A Delsarte–Yudin test of the axes through an eigenspace embedding of the Johnson graph J(11, 4) as a ground state of 1/(r² + 1) on ℝP⁴³

N = 330 undirected axes in ℝ⁴⁴ act as classical particles. Two at an angle θ have the distance r = sin θ. The energy E sums 1/(r² + 1) over all 54285 pairs, and E₀ is its minimum. The candidate is the axes through the vertices of the Johnson graph J(11, 4), which is distance-regular with intersection array {28, 18, 10, 4; 1, 4, 9, 16}, projected on the eigenspace 8 of its adjacency matrix and normalized.

Bounds are rounded outwards (lower ones down, upper ones up). Unlike other decimals, differences from a bound (also as percentages) use its printed value.

A vertex has 28, 126, 140, 35 others at graph distances 1, 2, 3, 4. The eigenvalue equation for the inner products t_i at distance i reads 28t₁ = 8, 1 + 9t₁ + 18t₂ = 8t₁, 4t₁ + 14t₂ + 10t₃ = 8t₂, 9t₂ + 15t₃ + 4t₄ = 8t₃, so they are 2/7, −1/14, −1/14, 2/7. Their squares sum to 15/2 over all vertices, which confirms the dimension 330/(15/2) = 44. For axes these inner products are squared.

With t = cos²θ, a pair has f(t) = 1/(2 − t). The zonal polynomials of ℝP⁴³ are P₁ = (44t − 1)/43, P₂ = (736t² − 92t + 1)/645, P₃ = (8320t³ − 2400t² + 144t − 1)/6063, … Decimals are calculated from unrounded values, and then rounded.
t | partners n | f | P₁ | P₂ | P₃
1/196 | 266 | 196/391 | −38/2107 | 88/103243 | −5.3880×10⁻⁵
4/49 | 63 | 49/94 | 127/2107 | −257/103243 | −0.00011747
So E/N = ½ Σ n f = 6107801/73508. The candidate's structure factors S_k = 1 + Σ n P_k are S₁ = 0, S₂ = 15780/14749, S₃ = 0.97827, so it's a 1-design. Any configuration's S_k are sums of squares, and for h = Σ c_k P_k,
2E/N = 330c₀ − h(1) + Σ n (f − h) + Σ_(k≥1) c_k S_k.
A bound needs h ≤ f and c₁, c₂, … ≥ 0.

Interpolating f at its own 1/196, 1/196, 4/49, 4/49 gives Newton coefficients 196/391, 38416/152881, 0.1309866, 0.06828025, and h = 0.5058773 + 0.2608069 P₁ + 0.1265569 P₂ + 0.04975759 P₃. It proves E₀/N ≥ 82.9982, and misses the candidate by (c₂S₂ + c₃S₃)/2 ≈ 0.092.

With S₁ = 0 the 329 partners have the mean t = 13/658, so Jensen's inequality suggests a tangent nearby. At t = 1/50, f = 50/99 and f′ = 2500/9801, so the tangent is h = 18175/35937 + (26875/107811) P₁. The slack f − h = (2500/9801)(t − 1/50)²/(2 − t) is nonnegative on [0, 1). Hence E₀/N ≥ (330c₀ − h(1))/2 = (330 × 18175/35937 − 7400/9801)/2, and
83.0706 ≤ E₀/N ≤ 83.0903.

These bounds differ by 0.0197, which is 16% of the 0.127 saved over random positions. Of the slack, 19.2% comes from t = 1/196 and 80.8% from t = 4/49.